Casimir bounds for Cu₁₀ as a pentagonal prism

All 10 sites are Cu²⁺ (s = 1/2). H = Σ J Sᵢ·Sⱼ over 15 bonds (model values, cm⁻¹):
J = 60 on 1–2, 1–5, 1–6, 2–3, 2–7, 3–4, 3–8, 4–5, 4–9, 5–10, 6–7, 6–10, 7–8, 8–9, 9–10
Bound E₀, the lowest of its 1024 energies, by splitting H into solvable pieces.

Bounds are rounded outwards (lower ones down, upper ones up). Gaps, the slack and its shares come from the printed numbers.

If H is a sum of pieces, E₀ is at least the sum of their lowest eigenvalues. S(A) sums the spins on the sites A, so S(A)² = Σ s(s+1) + 2Σ Sᵢ·Sⱼ. Two such spins of sizes a and b, coupled to c (written a ⊗ b → c), have S(A)·S(B) = [c(c+1) − a(a+1) − b(b+1)]/2. Images are under the 20 symmetries generated by (1 2)(3 5)(6 7)(8 10), (1 5 4 3 2)(6 10 9 8 7) and (1 6)(2 7)(3 8)(4 9)(5 10).

Minimizing each bond, E₀ ≥ −15×60×(1/2)×(1/2 + 1) = −675. That would need S₁·S(2,5,6) = −3×0.75 = −2.25, below its minimum −1.25.

A star is a site with some of its neighbours. A linear program shares the couplings among stars:
  30 S₁·S(2,5,6) ≥ −30×(1/2)×(3/2 + 1) = −37.5 [10 images]
Pairs in several pieces get their full J: 2×30 = 60 on 1–2, 1–6 (and pairs equivalent by symmetry). So E₀ ≥ −10×37.5 = −375. Bicliques such as S(1,7)·S(2,6) gain nothing.

S(A)², S(B)² and S(A)·S(B) commute, so mixed pieces are solvable too, bonded or not:
  −(15/7) S(1,7)·S(3,4,9,10) + (15/14) S(3,4,9,10)² is least at 1 ⊗ 1 → 2: −(15/7)×1 + (15/14)×2 = 0 [10 images]
  (195/7) S₁·S(2,5,6) + (65/14) S(2,5,6)² is least at 1/2 ⊗ 3/2 → 1: (195/7)×(−5/4) + (65/14)×(15/4) = −975/56 [10 images]
  −(15/7) S(1,7)·S(3,10) + (15/14) S(3,10)² is least at 1 ⊗ 1 → 2: −(15/7)×1 + (15/14)×2 = 0 [10 images]
  −(50/7) S₁·S(7,10) + (25/14) S(7,10)² is least at 1/2 ⊗ 1 → 3/2: −(50/7)×(1/2) + (25/14)×2 = 0 [10 images]
Pairs in several pieces get their full J: 2×195/7 + 2×15/7 = 60 on 1–2, 1–6; 65/7 + 25/7 − 6×15/7 = 0 on 1–3; 2×65/7 + 2×15/7 − 4×15/7 − 2×50/7 = 0 on 1–7; 2×15/7 − 2×15/7 = 0 on 1–8 (and pairs equivalent by symmetry). Subtract the squares' s(s+1) terms, (1675/7)×(3/4) = 5025/28. So E₀ ≥ −10×975/56 − 5025/28 = −2475/7.

Any state's mean energy bounds E₀ from above. A collinear state with 2, 4, 5, 6, 8 down frustrates 4–5, 9–10 and gives −13×15 + 2×15 = −165. In a coupled state Sᵢ acts as gᵢS(A) (projection theorem), with g = 1 at first. Joining A to B adds the energy K times the product S(A)·S(B), where K = Σ J gᵢgⱼ over the bonds between them:
  Align S(1,10) to 1: g = 1/2.
  Align S(2,8) to 1: g = 1/2.
  Align S(3,7) to 1: g = 1/2.
  Align S(5,9) to 1: g = 1/2.
  S₄ with S(5,9), 1/2 ⊗ 1 → 1/2: product (0.75 − 0.75 − 2)/2 = −1, K = 2×60×(1/2) = 60, energy −60; g scales by (0.75 − 1)/0.75 = −1/3 and 4/3.
  S(1,10) with S₆, 1 ⊗ 1/2 → 1/2: product (0.75 − 2 − 0.75)/2 = −1, K = 2×60×(1/2) = 60, energy −60; g scales by (2 − 1)/0.75 = 4/3 and −1/3.
  S(1,6,10) with S(4,5,9), 1/2 ⊗ 1/2 → 0: product (0 − 0.75 − 0.75)/2 = −0.75, K = 3×60×(2/3)×(2/3) = 80, energy −60.
  S(2,8) with S(3,7), 1 ⊗ 1 → 0: product (0 − 2 − 2)/2 = −2, K = 4×60×(1/2)×(1/2) = 60, energy −120.
So E₀ ≤ −3×60 − 120 = −300, with S = 0.

method | certified E₀ | relative gap to −338.32
15 bonds | ≥ −675.00 | 99.5%
+ 40 stars | ≥ −375.00 | 11%
+ 5 bicliques | ≥ −375.00 | 11%
40 pieces as above | ≥ −353.58 | 4.5%
SDP, ⟨O†O⟩ ≥ 0 for O linear in the spins (5 moments, <0.1 s) | ≥ −589.06 | 74%
SDP, O quadratic (51 moments, <0.1 s) | ≥ −339.82 | 0.44%
collinear | ≤ −165.00 | 51%
coupled | ≤ −300.00 | 11%
diagonalization (blocks ≤ 90, <0.1 s) | −338.33 to −338.32 | 0

Uncertified ⟨Sᵢ·Sⱼ⟩, averaged over images, in the ground state (coupled state in brackets): −0.311 (−0.267) on 1–2, −0.505 (−0.467) on 1–6. The last split's slack, −338.32 + 353.58 = 15.26, divides among its pieces by how far their means in that state (from unrounded correlations) exceed their minima:
piece | mean | minimum | share with images
(195/7) S₁·S(2,5,6) + (65/14) S(2,5,6)² | −16.76 | −975/56 | 43%
−(15/7) S(1,7)·S(3,4,9,10) + (15/14) S(3,4,9,10)² | 0.40 | 0 | 26%
−(15/7) S(1,7)·S(3,10) + (15/14) S(3,10)² | 0.35 | 0 | 23%
−(50/7) S₁·S(7,10) + (25/14) S(7,10)² | 0.13 | 0 | 9%
Rounding makes the shares total 101%.

Diagonalization finds S = 0 for the ground state. It puts other total spins, led by 1, above −285.77, so at least 52.55 cm⁻¹ higher.